H₄³⁺ as an even chain: a lower bound from the local energy of a combination of Slater functions

An electron moves around these fixed nuclei, with positions (x, y, z) in bohr:
  1: charge 1 at (0, 0, −4.2)
  2: charge 1 at (0, 0, −1.4)
  3: charge 1 at (0, 0, 1.4)
  4: charge 1 at (0, 0, 4.2)
E is the ground-state energy. In atomic units, without the constant repulsion between the nuclei, H = −∇²/2 + V, where V is the sum over the nuclei of −(charge)/(distance from the nucleus). Write Δ for ∇².
A variational calculation with many Gaussians gives E ≈ −1.4641 (computed). The task is to prove a lower bound without a basis set.

Terms that are alike share a coefficient, and are written as sums:
  Σ is over all the nuclei
  Σ_A is over nuclei 1 and 4
  Σ_B is over nuclei 2 and 3
  Σ_K is over the pairs (1, 2) and (4, 3), 2.8 apart
  Σ_L is over the pair (2, 3), 2.8 apart
Inside a sum, a is the electron's distance from the first nucleus and b from the second. So |∇a| = 1 and Δa = 2/a, and c = ∇a·∇b is the cosine of the angle between the directions to the two nuclei. Also r² = x² + y² + z².

For a positive function P, which may have cusps but no kink across a surface, the local energy of φ = P is
  W = Hφ/φ = V − ΔP/(2P).
For any state ψ, integration by parts gives ⟨ψ|H − W|ψ⟩ = ∫|∇ψ − ψ∇φ/φ|²/2 ≥ 0, so E ≥ inf W (Barta's inequality). If P is a linear combination of fixed functions, W ≥ a given bound is one linear constraint on the coefficients for each point, so the best bound comes from linear programs, and needs no integrals. Only a few constraints are active. Adding a multiple of f to P changes W at the rate ((V − W)f − Δf/2)/P. The sum of these rates, weighted by the active constraints' Lagrange multipliers, is the rate at which the best bound starts to change, so it gives the coefficient's sign. The exception is an f that outgrows P far away, as a negative coefficient would then make P negative. Limits are for ε → 0⁺. Where W diverges, the constraint is that its leading coefficient is not negative, and the rates are those of that coefficient. The rates use the printed coefficients. Multipliers and optimized values are only computed. The multipliers add up to 1, apart from those where W diverges, and negligible ones are left out. “Proved” means that P > 0 and W ≥ the bound were verified for all configurations by interval arithmetic on boxes, with 1/r as a coordinate far away, and with each pole bounded through its coefficient. Proved bounds are rounded down, and the gaps and their percentages come from the bounds and E as printed.

Far away, W tends to −k²/2 if P falls off as exp(−kr), so the bound can only approach E if k ≤ √(−2E) ≈ 1.71. Start with equal orbitals on all the nuclei, P = Σ(exp(−1.5a)). At a nucleus, W has a pole with coefficient 1.5/P minus the charge. For one nucleus of each kind:
  nucleus 1: P ≈ 1.015, coefficient 0.478
  nucleus 2: P ≈ 1.030, coefficient 0.456
No pole is negative, and E ≥ −1.97 is proved, which leaves a gap of 0.51 to the computed E. W is lowest at (0, 0, 0), 1.4 from nuclei 2 and 3, which is constraint (1).

Each new term comes from a scan of simple ones, with exponents and constants sized from the variational calculation. Every candidate in turn is added, with all the coefficients roughly optimized, and is set aside if that fails or makes them very large. One of the rest is picked by how close its bound comes to the computed E, with a penalty for a long formula. The other candidates shown are sampled afterwards, favouring those that gain, but leaving out any that beat it or nearly tie. Pairs of the candidates shown are tried too, though some may be skipped. A pair is kept only if it looks clearly better than those tried that include the term picked and have no tiny coefficient. The search also tries dropping a term that it added earlier. These tries are reported only when they are adopted.

Round 1. About 70 candidates are tried for a term βf, including these:
  f = Σ_B(a² exp(−2a)), Δf = Σ_B((6 − 12a + 4a²) exp(−2a)).
  f = Σ_K(exp(−0.75a − 0.75b)/(a + b)), Δf = Σ_K((−1.5/(a(a + b)) − 1.5/(b(a + b)) + 1.125(1 + c)/(a + b) − 2/(a(a + b)²) − 2/(b(a + b)²) + 3(1 + c)/(a + b)² + 4(1 + c)/(a + b)³) exp(−0.75a − 0.75b)).
  f = z² exp(−2√(2 + r²)), Δf = (2 + 4r²z²/(2 + r²) + 2r²z²/((2 + r²)√(2 + r²)) − 14z²/√(2 + r²)) exp(−2√(2 + r²)).
  f = Σ_K(exp(−1.5b)/(5 + a)), Δf = Σ_K((−3/(b(5 + a)) + 2.25/(5 + a) − 2/(a(5 + a)²) + 3c/(5 + a)² + 2/(5 + a)³) exp(−1.5b)).
  f = Σ_L((a + b) exp(−0.75a − 0.75b)), Δf = Σ_L((2/a + 2/b − 6 − 1.5a/b − 1.5b/a + 1.125a + 1.125b − 3c + 1.125ac + 1.125bc) exp(−0.75a − 0.75b)). It outgrows P far away, so β ≥ 0.
With all the coefficients optimized again:
  f | rate at (1) | best β | bound
  Σ_B(a² exp(−2a)) | 0.79 | 0.65 | −1.70
  Σ_K(exp(−0.75a − 0.75b)/(a + b)) | −0.018 | −0.30 | −1.96
  z² exp(−2√(2 + r²)) | −0.24 | −0.38 | −1.88
  Σ_K(exp(−1.5b)/(5 + a)) | −0.015 | −1.8 | −1.94
  Σ_L((a + b) exp(−0.75a − 0.75b)) | 0.86 | 1.0 | −1.87
Keep Σ_B(a² exp(−2a)), so that P = Σ(exp(−1.5a)) + β Σ_B(a² exp(−2a)).
With β = 0.65, E ≥ −1.71 is proved, which leaves a gap of 0.25.
At the optimum, the active constraints are:
  (1) (0, 0, 3), 1.2 from nucleus 4: multiplier 0.81
  (2) (0, 0, 0.9), 0.50 from nucleus 3: multiplier 0.19

Round 2. About 70 candidates are tried for a term γf, including these:
  f = Σ_L((a² − b²) exp(−4a) + (b² − a²) exp(−4b)), Δf = Σ_L((−24a + 8b²/a + 16a² − 16b² + 16bc) exp(−4a) + (8a²/b − 24b − 16a² + 16ac + 16b²) exp(−4b)).
  f = Σ_B(exp(−1.5a)), Δf = Σ_B((2.25 − 3/a) exp(−1.5a)).
  f = Σ_K(exp(−0.75a − 0.75b)), Δf = Σ_K((−1.5/a − 1.5/b + 1.125 + 1.125c) exp(−0.75a − 0.75b)).
  f = Σ_K(b exp(−1.5a)), Δf = Σ_K((2/b − 3b/a + 2.25b − 3c) exp(−1.5a)). It outgrows P far away, so γ ≥ 0.
  f = Σ_A(exp(−2a)), Δf = Σ_A((4 − 4/a) exp(−2a)).
  f = Σ_B(a exp(−1.5a)), Δf = Σ_B((2/a − 6 + 2.25a) exp(−1.5a)). It outgrows P far away, so γ ≥ 0.
With all the coefficients optimized again:
  f | rates at (1), (2) | weighted sum | best γ | bound
  Σ_L((a² − b²) exp(−4a) + (b² − a²) exp(−4b)) | 0.37, 6.4 | 1.5 | 0.0056 | −1.693
  Σ_B(exp(−1.5a)) | −0.090, 0.41 | 0.005 | no gain (meaning under about 1% of what is left to gain)
  Σ_K(exp(−0.75a − 0.75b)) | 0.36, −0.072 | 0.28 | 0.093 | −1.676
  Σ_K(b exp(−1.5a)) | −1.1, −0.020 | −0.89 | no gain
  Σ_A(exp(−2a)) | −0.13, −0.0061 | −0.11 | −0.47 | −1.669
  Σ_B(a exp(−1.5a)) | 0.094, −0.29 | 0.021 | no gain
Keep Σ_A(exp(−2a)), so that P = Σ(exp(−1.5a)) + β Σ_B(a² exp(−2a)) + γ Σ_A(exp(−2a)).
With γ = −0.4 and β = 0.6, E ≥ −1.68 is proved, which leaves a gap of 0.22.
At the optimum, the active constraints are:
  (1) (0, 0, 0), 1.4 from nuclei 2 and 3: multiplier 0.6
  (2) (0, 0, 0.85), 0.55 from nucleus 3: multiplier 0.4
  (3) (ε, 0, 4.2), on nucleus 4: the coefficient of 1/ε in W, multiplier 0.002

Round 3. About 70 candidates are tried for a term δf, including these:
  f = Σ_L(exp(−2a − 2b)), Δf = Σ_L((−4/a − 4/b + 8 + 8c) exp(−2a − 2b)).
  f = Σ_B(a exp(−2a)), Δf = Σ_B((2/a − 8 + 4a) exp(−2a)).
  f = Σ_L((a − b) exp(−1.5a) + (b − a) exp(−1.5b)), Δf = Σ_L((2/a − 2/b − 6 + 3b/a + 2.25a − 2.25b + 3c) exp(−1.5a) + (−2/a + 2/b − 6 + 3a/b − 2.25a + 2.25b + 3c) exp(−1.5b)).
  f = Σ_L(exp(−1.5b)/(1 + a) + exp(−1.5a)/(1 + b)), Δf = Σ_L((−3/(a(1 + b)) + 2.25/(1 + b) − 2/(b(1 + b)²) + 3c/(1 + b)² + 2/(1 + b)³) exp(−1.5a) + (−3/(b(1 + a)) + 2.25/(1 + a) − 2/(a(1 + a)²) + 3c/(1 + a)² + 2/(1 + a)³) exp(−1.5b)).
  f = Σ_A(a exp(−2a)), Δf = Σ_A((2/a − 8 + 4a) exp(−2a)).
With all the coefficients optimized again:
  f | best δ | bound
  Σ_L(exp(−2a − 2b)) | 3.6 | −1.632
  Σ_B(a exp(−2a)) | 0.22 | −1.656
  Σ_L((a − b) exp(−1.5a) + (b − a) exp(−1.5b)) | 0.027 | −1.639
  Σ_L(exp(−1.5b)/(1 + a) + exp(−1.5a)/(1 + b)) | 0.42 | −1.641
  Σ_A(a exp(−2a)) | −0.22 | −1.666
Keep Σ_L(exp(−2a − 2b)), so that P = Σ(exp(−1.5a)) + β Σ_B(a² exp(−2a)) + γ Σ_A(exp(−2a)) + δ Σ_L(exp(−2a − 2b)).
With δ = 4, γ = −0.46 and β = 0.66, E ≥ −1.634 is proved, which leaves a gap of 0.17.
At the optimum, the active constraints are:
  (1) (0, 0, 3), 1.2 from nucleus 4: multiplier 0.86
  (2) (0, 0, 1.86), 0.46 from nucleus 3: multiplier 0.1
  (3) (0.3, 0, 1), 0.50 from nucleus 3: multiplier 0.04
  (4) (ε, 0, 4.2), on nucleus 4: the coefficient of 1/ε in W, multiplier 0.083

Round 4. So far k = 1.5. Try other values in P = Σ(exp(−ka)) + β Σ_B(a² exp(−2a)) + γ Σ_A(exp(−2a)) + δ Σ_L(exp(−2a − 2b)), optimizing the coefficients for each:
  k = 1.2: −1.622
  k = 1.3: −1.619
  k = 1.4: −1.623
  k = 1.5: −1.632
  k = 1.6: −1.675
  k = 1.7: −1.754
Keep k = 1.3, so that P = Σ(exp(−1.3a)) + β Σ_B(a² exp(−2a)) + γ Σ_A(exp(−2a)) + δ Σ_L(exp(−2a − 2b)).
With δ = 3, γ = −0.26 and β = 0.4, E ≥ −1.622 is proved, which leaves a gap of 0.16.

Round 5. About 70 candidates are tried for a term ηf, including these:
  f = Σ_K(ab exp(−0.65a − 0.65b)), Δf = Σ_K((2a/b + 2b/a − 1.3a(2 + c) − 1.3b(2 + c) + 2c + 0.845ab(1 + c)) exp(−0.65a − 0.65b)). It outgrows P far away, so η ≥ 0.
  f = Σ_K(exp(−1.3a)/(1 + b)), Δf = Σ_K((−2.6/(a(1 + b)) + 1.69/(1 + b) − 2/(b(1 + b)²) + 2.6c/(1 + b)² + 2/(1 + b)³) exp(−1.3a)).
  f = Σ_K((a + b) exp(−0.65a − 0.65b)), Δf = Σ_K((2/a − 1.3(a + b)/a + 2/b − 1.3(a + b)/b − 2.6(1 + c) + 0.845(1 + c)(a + b)) exp(−0.65a − 0.65b)). It outgrows P far away, so η ≥ 0.
  f = Σ_A(exp(−1.3a)), Δf = Σ_A((1.69 − 2.6/a) exp(−1.3a)).
  f = Σ_K(exp(−2a − 2b)), Δf = Σ_K((−4/a − 4/b + 8 + 8c) exp(−2a − 2b)).
  f = Σ_K(exp(−0.65a − 0.65b)/(a + b)), Δf = Σ_K((−1.3/(a(a + b)) − 1.3/(b(a + b)) + 0.845(1 + c)/(a + b) − 2/(a(a + b)²) − 2/(b(a + b)²) + 2.6(1 + c)/(a + b)² + 4(1 + c)/(a + b)³) exp(−0.65a − 0.65b)).
  f = Σ_B(a exp(−4a)), Δf = Σ_B((2/a − 16 + 16a) exp(−4a)).
With all the coefficients optimized again:
  f | best η | bound
  Σ_K(ab exp(−0.65a − 0.65b)) | no gain
  Σ_K(exp(−1.3a)/(1 + b)) | 0.19 | −1.604
  Σ_K((a + b) exp(−0.65a − 0.65b)) | 0.050 | −1.616
  Σ_A(exp(−1.3a)) | no gain
  Σ_K(exp(−2a − 2b)) | 1.9 | −1.594
  Σ_K(exp(−0.65a − 0.65b)/(a + b)) | 0.36 | −1.598
  Σ_B(a exp(−4a)) | 0.24 | −1.611
Keep Σ_K(exp(−2a − 2b)), so that P = Σ(exp(−1.3a)) + β Σ_B(a² exp(−2a)) + γ Σ_A(exp(−2a)) + δ Σ_L(exp(−2a − 2b)) + η Σ_K(exp(−2a − 2b)).
With η = 2, δ = 7, γ = −0.2 and β = 0.4, E ≥ −1.597 is proved, which leaves a gap of 0.13.
At the optimum, the active constraints are:
  (1) (0.84, 0, 0), 1.6 from nuclei 2 and 3: multiplier 0.75
  (2) (0.4, 0, 1.5), 0.41 from nucleus 3: multiplier 0.25
  (3) (ε, 0, 4.2), on nucleus 4: the coefficient of 1/ε in W, multiplier 0.0047

Round 6. The term Σ_A(exp(−2a)) now adds little, as the others alone can reach −1.595.
Drop it, so that P = Σ(exp(−1.3a)) + β Σ_B(a² exp(−2a)) + δ Σ_L(exp(−2a − 2b)) + η Σ_K(exp(−2a − 2b)).
With η = 3, δ = 7 and β = 0.4, E ≥ −1.598 is proved, which leaves a gap of 0.13.

Round 7. About 70 candidates are tried for a term γf, including these:
  f = Σ_L(ab exp(−0.65a − 0.65b)), Δf = Σ_L((2a/b + 2b/a − 1.3a(2 + c) − 1.3b(2 + c) + 2c + 0.845ab(1 + c)) exp(−0.65a − 0.65b)). It outgrows P far away, so γ ≥ 0.
  f = Σ_A(a exp(−2a)).
  f = Σ_L(exp(−1.3b)/(5 + a) + exp(−1.3a)/(5 + b)), Δf = Σ_L((−2.6/(a(5 + b)) + 1.69/(5 + b) − 2/(b(5 + b)²) + 2.6c/(5 + b)² + 2/(5 + b)³) exp(−1.3a) + (−2.6/(b(5 + a)) + 1.69/(5 + a) − 2/(a(5 + a)²) + 2.6c/(5 + a)² + 2/(5 + a)³) exp(−1.3b)).
  f = Σ_A(exp(−1.3a)/(5 + a)), Δf = Σ_A((−2.6/(a(5 + a)) + 1.69/(5 + a) − 2/(a(5 + a)²) + 2.6/(5 + a)² + 2/(5 + a)³) exp(−1.3a)).
  f = Σ_K((b − a) exp(−1.3b)), Δf = Σ_K((−2/a + 2/b − 2.6(b − a)/b + 2.6(c − 1) + 1.69(b − a)) exp(−1.3b)).
With all the coefficients optimized again:
  f | best γ | bound
  Σ_L(ab exp(−0.65a − 0.65b)) | no gain
  Σ_A(a exp(−2a)) | −0.23 | −1.593
  Σ_L(exp(−1.3b)/(5 + a) + exp(−1.3a)/(5 + b)) | 1.9 | −1.576
  Σ_A(exp(−1.3a)/(5 + a)) | −2.7 | −1.584
  Σ_K((b − a) exp(−1.3b)) | −0.035 | −1.586
Keep Σ_L(exp(−1.3b)/(5 + a) + exp(−1.3a)/(5 + b)), so that P = Σ(exp(−1.3a)) + β Σ_B(a² exp(−2a)) + δ Σ_L(exp(−2a − 2b)) + η Σ_K(exp(−2a − 2b)) + γ Σ_L(exp(−1.3b)/(5 + a) + exp(−1.3a)/(5 + b)).
With γ = 2, η = 8, δ = 6 and β = 0.49, E ≥ −1.577 is proved, which leaves a gap of 0.11.
At the optimum, the active constraints are:
  (1) (0.87, 0, 2.99), 1.5 from nucleus 4: multiplier 0.72
  (2) (0.45, 0, 1.33), 0.46 from nucleus 3: multiplier 0.17
  (3) (0.77, 0, 0), 1.6 from nuclei 2 and 3: multiplier 0.11

Round 8. About 70 candidates are tried for a term ζf, including these:
  f = Σ_K(exp(−0.65a − 0.65b)/(a + b)).
  f = Σ_A(a exp(−4a)), Δf = Σ_A((2/a − 16 + 16a) exp(−4a)).
  f = Σ_A(exp(−2a)).
  f = Σ_K(exp(−1.3a − 0.65b)), Δf = Σ_K((−2.6/a − 1.3/b + 0.4225(5 + 4c)) exp(−1.3a − 0.65b)).
With all the coefficients optimized again:
  f | rates at (1), (2), (3) | weighted sum | best ζ | bound
  Σ_K(exp(−0.65a − 0.65b)/(a + b)) | 0.066, −0.017, −0.014 | 0.043 | 9.6 | −1.527
  Σ_A(a exp(−4a)) | −0.037, −0.00022, −0.0000046 | −0.027 | −1.0 | −1.554
  Σ_A(exp(−2a)) | −0.11, −0.010, −0.0015 | −0.081 | −0.28 | −1.558
  Σ_K(exp(−1.3a − 0.65b)) | 0.074, −0.020, −0.0079 | 0.049 | 3.5 | −1.537
Keep Σ_K(exp(−0.65a − 0.65b)/(a + b)), so that P = Σ(exp(−1.3a)) + β Σ_B(a² exp(−2a)) + δ Σ_L(exp(−2a − 2b)) + η Σ_K(exp(−2a − 2b)) + γ Σ_L(exp(−1.3b)/(5 + a) + exp(−1.3a)/(5 + b)) + ζ Σ_K(exp(−0.65a − 0.65b)/(a + b)).
With ζ = 10, γ = 45, η = −22, δ = −1 and β = 2.5, E ≥ −1.529 is proved, which leaves a gap of 0.065.

In all, P = Σ(exp(−1.3a)) + 2.5 Σ_B(a² exp(−2a)) − Σ_L(exp(−2a − 2b)) − 22 Σ_K(exp(−2a − 2b)) + 45 Σ_L(exp(−1.3b)/(5 + a) + exp(−1.3a)/(5 + b)) + 10 Σ_K(exp(−0.65a − 0.65b)/(a + b))
gives E ≥ −1.529. The gap is 4.4% of the binding energy, −E.